Sum-rule bounds on the polarizability of trans-HNAsH

HNAsH is a chain H–N–As–H′ with dihedral angle τ (0° is cis), with z pointing from N to As and H in the yz plane on the +y side. It has N–H = 1.03 Å, N–As = 1.72 Å, As–H′ = 1.55 Å, ∠HNAs = 107°, ∠H′AsN = 97° and τ = 180°. Ĥ is the Coulomb Hamiltonian of 8 electrons (34 more are frozen) in 8 orbitals: 14a′² 15a′² 5a″² 16a′² of Hartree–Fock (RHF) in aug-cc-pVDZ, and the 4 virtual combinations spanning their coupled response to an electric field along z. Its rounded integrals define a finite-basis problem, not the continuum one. Energies are in Eh, with totals counted from E(RHF) = −2289.731 Eh. The Fock levels are 14a′ −0.561 (55% on N), 15a′ −0.510 (41% on N), 5a″ −0.396 (59% on N), 16a′ −0.380 (50% on As), v₁ 0.030, v₂ 0.167, v₃ 0.274 and v₄ 0.389. Percentages are uncertified weights of orbitals on atoms and, below, of vectors in excitations i → a of the RHF determinant (only the largest are listed).

ψ is the lowest of 924 ¹A′ states (in Cs). An excited state n, at ω above it, has strength s = |⟨n|Z|ψ⟩|², where Z sums the electrons' coordinates. Bound α_zz = 2Σs/ω in atomic units, from the sums m_k = Σsωᵏ, which are expectation values in ψ, and a sharp floor under ω. Bounds are rounded outwards. Widths are taken from the printed bounds; other table entries, intermediate steps and diagnostics use unrounded values.

Z takes ψ into 923 excited ¹A′ states, as 33% 5a″ → v₁, 21% 16a′ → v₂ and 12% 16a′ → v₃. The lowest (77% 5a″ → v₁) has ω ≥ Δ = 0.240. Both ψ and Δ come from an untimed diagonalization, and are then verified. The sums are m₀ = 8.69103, m₁ = 3.53431, m₂ = 1.56474 and m₃ = 0.769902. Putting every ω at Δ gives Unsöld's α_zz ≤ 2m₀/Δ = 17.382/0.240 ≈ 72.5. The mean is a₁ = m₁/m₀ = 0.40666, so by convexity α_zz ≥ 17.382/0.40666 ≈ 42.7. With the variance b₁² = m₂/m₀ − a₁² ≈ 0.01467, the worst case is a 2×2 matrix with elements a₁, b₁ and a* that has one level at Δ. That needs a* = 0.240 + 0.01467/(0.40666 − 0.240) ≈ 0.3280, so α_zz ≤ 17.382/(0.40666 − 0.01467/0.3280) ≈ 48.1. From m₃ the true element is a₂ ≈ 0.6412, and 17.382/(0.40666 − 0.01467/0.6412) ≈ 45.2 is a lower bound again. In general the sums through m_2k fix k Lanczos steps, and α_zz = 2m₀/(a₁ − b₁²/(a₂ − b₂²/…)). As the derivatives of 1/ω alternate in sign, this is too low when cut off after a_k (Gauss), and too high when closed by the a* that puts a pole at Δ (Radau):
k | a_k | b_k | a* | α_zz ≥ | ≤ | width/middle
1 | 0.4067 | 0.1211 | 0.3280 | 42.7 | 48.1 | 12%
2 | 0.6412 | 0.4031 | 0.7588 | 45.2 | 46.7 | 3.3%
3 | 1.159 | 0.4599 | 0.7690 | 46.05 | 46.41 | 0.78%
4 | 1.692 | 0.8470 | 1.017 | 46.18 | 46.31 | 0.28%
5 | 1.840 | 0.9410 | 1.316 | 46.231 | 46.277 | 0.099%
6 | 2.037 | 0.9800 | 1.571 | 46.252 | 46.271 | 0.041%
7 | 2.500 | 1.023 | 1.367 | 46.2613 | 46.2677 | 0.014%

The 7 steps take 11 ms. At k = 2, Gauss puts the rounded strengths 7.368 at 0.355 and 1.323 at 0.693, and Radau 2.153 at 0.240, 6.428 at 0.450 and 0.110 at 1.116. The uncertified spectrum's main lines are 1.11 at 0.240 (77% 5a″ → v₁), 2.59 at 0.323 (80% 16a′ → v₂) and 1.53 at 0.493 (55% 14a′ → v₂). Radau's pole at Δ gives 38% of its bound, and the real level 20% of α_zz. The upper side has 30% of the unrounded slack. The oscillator strengths sum to 2m₁ = 7.07, against 8 active electrons.

For comparison, coupled Hartree–Fock with all electrons and all of aug-cc-pVDZ gives α_zz = 51.2 (uncertified). At a frequency ν < 0.240, 2/ω becomes 1/(ω − ν) + 1/(ω + ν). At k = 7, the ν² coefficient of α_zz lies in [409.5, 411.4], and α_zz(ν) in:
ν | k = 1 | k = 2 | k = 7
0.072 | [44.1, 51.0] | [47.1, 49.3] | [48.517, 48.538]
0.14 | [48.4, 63.0] | [53.0, 59.0] | [56.68, 56.86]
0.22 | [60.4, 185.4] | [71.4, 150.1] | [99.6, 116.0]

Changing N–H from 1.03 Å, with new orbitals:
N–H | Δ | m₀ | a₁ | b₁ | α_zz at k = 1 | at k = 7
0.90 Å | 0.240 | 8.643 | 0.4115 | 0.128 | [42.0, 47.7] | [45.7906, 45.7977]
1.20 Å | 0.239 | 8.750 | 0.3950 | 0.114 | [44.3, 49.4] | [47.5258, 47.5317]
1.40 Å | 0.235 | 8.823 | 0.3807 | 0.115 | [46.3, 51.9] | [49.7881, 49.7936]
1.60 Å | 0.214 | 8.858 | 0.3700 | 0.121 | [47.8, 55.0] | [52.081, 52.092]

So α_zz rises at each step from 0.90 Å to 1.60 Å.